11 repelling beads joined by 10 springs into a tree

Classical beads a to k move in a plane. Each of the springs ab, bc, bi, bj, bk, cd, de, ef, fg, fh has the energy r²/2, and each of the 55 pairs of beads adds 1/r, r being their distance. Springs can cross. Enclose the lowest energy E₀.

Bounds are rounded outwards (lower ones down, upper ones up), the best c down, and energies in other dimensions up. Unless stated otherwise, gaps come from the printed bounds.

For any w > 0, 1/r ≥ m(w) − wr²/2 with m = (3/2)w^(1/3), and equality at w = 1/r³. Giving each pair a weight w leaves Σ m(w) plus a quadratic form in the positions, with the matrix Ω = L − L(w), where L is the springs' graph Laplacian and L(w) that of the weights. So Ω ⪰ 0 proves E₀ ≥ Σ m(w).

Equal weights. The degrees are 1, 5, 2, 2, 2, 3, 1, 1, 1, 1, 1, and det(λ − L) = λ(λ − 1)⁴(λ⁶ − 16λ⁵ + 94λ⁴ − 250λ³ + 296λ² − 128λ + 11). Its lowest nonzero root, 0.1126, must cover the eigenvalue 11w of L(w), so w = 0.01023 (rounded down) and E₀ ≥ 17.90.

Paths. There are 10, 16, 8, 7, 6, 8 pairs at graph distances D = 1, 2, 3, 4, 5, 6. Try w = c/D³. By Cauchy–Schwarz a pair's r² is at most D times the sum of r² along a shortest path, so it loads each spring there by c/D², shared equally among such paths. The loads, divided by c, are
bc: 1 + 5/4 + 5/9 + 5/16 + 6/25 + 8/36 = 3.5803
cd: 1 + 2/4 + 6/9 + 7/16 + 6/25 + 8/36 = 3.0664
de: 1 + 2/4 + 4/9 + 7/16 + 6/25 + 8/36 = 2.8442
ef: 1 + 3/4 + 3/9 + 3/16 + 6/25 + 8/36 = 2.7331
ab bi bj bk: 1 + 4/4 + 1/9 + 1/16 + 1/25 + 2/36 = 2.2692
fg fh: 1 + 2/4 + 1/9 + 1/16 + 1/25 + 4/36 = 1.8247
Loads up to 1 keep Ω ⪰ 0, so c ≈ 0.2793. The unrounded c gives m ≈ 0.9805, 0.4903, 0.3268, 0.2451, 0.1961, 0.1634 and E₀ ≥ 24.46. Testing Ω directly allows c = 0.3676, for 26.80.

Free weights. E is convex in the Gram matrix of the beads, so its minimum in 10 dimensions is easy to find, and its unrounded distances give the best w, here rounded down.
pairs | D | r | w | m | r in 2D
ab bi bj bk | 1 | 1.334 | 0.421 | 1.1242 | 1.28–1.39
bc | 1 | 1.709 | 0.2 | 0.8772 | 1.77
cd | 1 | 1.502 | 0.295 | 0.9985 | 1.51
de | 1 | 1.445 | 0.331 | 1.0376 | 1.45
ef | 1 | 1.454 | 0.325 | 1.0313 | 1.46
fg fh | 1 | 1.211 | 0.563 | 1.2386 | 1.21
ac ci cj ck | 2 | 2.531 | 0.0616 | 0.5924 | 1.99–3.04
ai aj ak ij ik jk | 2 | 2.020 | 0.121 | 0.7419 | 1.50–2.53
bd | 2 | 3.211 | 0.0302 | 0.4671 | 3.28
ce | 2 | 2.947 | 0.039 | 0.5087 | 2.96
df | 2 | 2.899 | 0.041 | 0.5172 | 2.90
eg eh | 2 | 2.429 | 0.0697 | 0.6173 | 2.43
gh | 2 | 1.823 | 0.165 | 0.8227 | 1.82
ad di dj dk | 3 | 3.911 | 0.0167 | 0.3834 | 3.30–4.52
be | 3 | 4.656 | 0.0099 | 0.3221 | 4.73
cf | 3 | 4.401 | 0.0117 | 0.3405 | 4.42
dg dh | 3 | 3.807 | 0.0181 | 0.3938 | 3.81
ae ei ej ek | 4 | 5.301 | 0.00671 | 0.2829 | 4.67–5.95
bf | 4 | 6.110 | 0.00438 | 0.2454 | 6.18
cg ch | 4 | 5.278 | 0.0068 | 0.2842 | 5.30
af fi fj fk | 5 | 6.724 | 0.00328 | 0.2229 | 6.09–7.40
bg bh | 5 | 6.967 | 0.00295 | 0.2151 | 7.04
ag ah gi gj gk hi hj hk | 6 | 7.564 | 0.00231 | 0.1983 | 6.76–8.33
Ω has the diagonal 0.123, 3.066, 1.194, 1.2, 1.129, 1.479, 0.165, 0.165, 0.123, 0.123, 0.123, and exact elimination finds only the positive pivots 0.123, 0.342, 0.402, 0.408, 0.360, 0.558, 0.0002, 0.0002, 0.001, 0.001. So E₀ ≥ 29.12. Weights of 14 digits (0.01 s) give 29.14, and with the best of 150 descents in 2D,
29.14 ≤ E₀ ≤ 29.62.

Relative to the upper bound, the gap is 40% with equal weights, 17% with paths, 9.5% with the best c and 1.6% with free weights. The relaxed optimum spans 5 dimensions (numerically), with Σx² = 99.9, 2.04, 2.04, 2.04, 1.66 along its principal axes. The trial has Σx² = 103, 5.97. Of the gap, from unrounded values, 0.4% is the quadratic form Ω, and the tangents lose 99.6%, led by the rows of ai (59.6%), ac (22.3%) and ad (7.9%). The best energies found in 1D (42.37) and in 3D (29.27) obey the same bound.